Is there a gap in a qubit chain with the moves 0010 ↔ 1000, 1001 ↔ 1100 and 1011 ↔ 1101?

Each site of an infinite chain has the states |0⟩, |1⟩, and H = Σhᵢ, where hᵢ acts on 4 consecutive sites as P₁ + P₂ + P₃ + P₄, with orthogonal projectors on
P₁: |0010⟩ + |1000⟩
P₂: 2|1001⟩ − |1100⟩
P₃: |1011⟩ − 2|1101⟩
P₄: |0001⟩
Bound Δ, the infimum of the positive spectrum over all finite defects and domain walls between zero-energy states.

All bounds are rounded outwards (lower ones down, upper ones up). The percentage width comes from the printed bounds, as does the percentage after “at least”, which is rounded down.

The moves conserve the count N(1). Up to period 3, the repeating patterns on which no term acts are 0, 1 and 01.

Upper bounds. H maps a finite defect in such patterns only to other shapes and positions of it, and any positive level among these is at least Δ (z is the Bloch phase per step, tried at ±1). A search of hundreds of defects for low levels gave these examples:
- …000 111… cannot move. On it H = 1.
- …111 0 111… only hops, in steps of 1. On it 5H = 5 − 2z − 2z⁻¹. At z = 1 this is 1/5.

On 5 sites, h₁+h₂ splits the strings on which it acts into connected classes:
00001 (and 1 more with this spectrum): 1
00010 01000 (and 1 more with this spectrum): [[3,1], [1,1]]/2, characteristic polynomial 2x² − 4x + 1, eigenvalues (2 − √2)/2, (2 + √2)/2
00100 10000 (and 3 more with this spectrum): [[1,1], [1,1]]/2, eigenvalues 0, 1
10010 11000: [[13,1], [1,7]]/10, characteristic polynomial 10x² − 20x + 9, eigenvalues (10 − √10)/10, (10 + √10)/10
10011 11001 11100 (and 1 more with this spectrum): [[4,−2,0], [−2,5,−2], [0,−2,1]]/5, eigenvalues 0, 3/5, 7/5

On 7 sites, h₁+h₂+h₃+h₄ has these lowest classes:
0000010 0001000 0100000 (and 2 more with this spectrum): [[3,1,0], [1,4,1], [0,1,1]]/2, characteristic polynomial 4x³ − 16x² + 17x − 4, eigenvalues 0.329, 1.26, 2.41
0000100 0010000 1000000: [[3,1,0], [1,2,1], [0,1,1]]/2, characteristic polynomial (x − 1)(4x² − 8x + 1), eigenvalues (2 − √3)/2, 1, (2 + √3)/2
0010011 0011001 0011100 1000011: [[13,−4,0,5], [−4,10,−4,0], [0,−4,2,0], [5,0,0,15]]/10, characteristic polynomial 50x⁴ − 200x³ + 247x² − 94x + 1, eigenvalues 0.0110, 0.714, 1.29, 1.99
0010100 1000100 1010000: [[1,1,0], [1,4,1], [0,1,1]]/2, characteristic polynomial (2x − 1)(2x² − 5x + 1), eigenvalues (5 − √17)/4, 1/2, (5 + √17)/4
0010110 0011010 1000110: [[7,−4,5], [−4,8,0], [5,0,15]]/10, characteristic polynomial (x − 1)(5x² − 10x + 2), eigenvalues (5 − √15)/5, 1, (5 + √15)/5
0010111 0011011 0011101 1000111: [[7,−4,0,5], [−4,10,−4,0], [0,−4,8,0], [5,0,0,15]]/10, characteristic polynomial 25x⁴ − 100x³ + 131x² − 62x + 8, eigenvalues 0.204, 0.645, 1.36, 1.80

A short certificate, checked exactly, is M = 0.2{h₁,h₂} + 0.3{h₂,h₃} + 0.4{h₃,h₄} + 0.1{h₄,h₅} + 0.2{h₁,h₃} + 0.52{h₂,h₄} + 0.28{h₃,h₅} + 0.65{h₁,h₄} + 0.35{h₂,h₅} + {h₁,h₅} + ΣᵢΣ_P aᵢ(P) Pᵢ ≥ 0, where h = ΣP:
projector | a₁, a₂, a₃, a₄, a₅ | 1 − Σa
P₁ | 0.15, 0.15, 0.22, 0.25, 0.09 | 0.14
P₂ | 0.1, 0.15, 0.35, 0.2, 0.06 | 0.14
P₃ | 0.1, 0.2, 0.25, 0.22, 0.09 | 0.14
P₄ | 0.01, 0.3, 0.5, 0.01, 0.04 | 0.14
The anticommutators have total weight 1 at each distance up to 4, as in H², and farther terms commute and have products ≥ 0. So the translates of M add up to at most H² − 0.14H, and Δ ≥ 0.14.

Lower bounds. Let εₘ be the least nonzero level of m consecutive terms with open ends. Terms more than 3 apart commute, so their products are ≥ 0, and ‖h‖ ≤ 1. Squaring the block and adding its translates, as Knabe did, then gives Δ ≥ (mεₘ − 3²)/(m − 3), which no length below makes positive. More flexibly, a semidefinite program makes Σᵢⱼhᵢhⱼ/(m − |i − j|) − γΣhᵢ/m + Y⊗1 − 1⊗Y ≥ 0 on the block, where Y acts on the excited states of m − 1 terms, within each class of strings that they connect. Over all translates Y cancels and only distant products are missing, so H² ≥ γH and Δ ≥ γ.
m | largest matrix | εₘ ≥ | in the class of | unknowns in Y | γ | seconds
4 | 6 | 0.0109 | 0010011 | 77 | 0.199999 | 0.1
5 | 11 | 0.00258 | 00100111 | – | not run | 0.06
6 | 19 | 0.000633 | 001001111 | – | not run | 0.07
7 | 35 | 0.000157 | 0010011111 | – | not run | 0.09
8 | 64 | 0.00003 | 00100111111 | – | not run | 0.2
9 | 105 | 0.000009 | 001001111111 | – | not run | 0.3

What mattered at m = 4. Each version of that inequality is limited by a worst block state (uncertified), whose products at distance 0, 1, … add up to about the best γ, in units of its energy. With Y = 0 it has 48, ≈0, 50, 2% of its energy on successive terms, whereas Y forces equal shares.
version | % of its energy in the leading parts of h | products by distance | γ
Y = 0 | P₁: 48, P₂: 26, P₄: 26 | 1.000, −0.071, −1.861, ≈0 | none
full | P₃: 82, P₂: 18 | 1.000, −0.422, −0.378, ≈0 | 0.199999

So 0.199999 ≤ Δ ≤ 1/5, a width of under 0.001% of the upper bound. The level ε₉ ≤ 0.000010, with 43, ≈0, 48, 7, 2, <1, <1, ≈0, ≈0% of its energy on successive terms, lies at least 99% below Δ: the ends put it inside the bulk gap.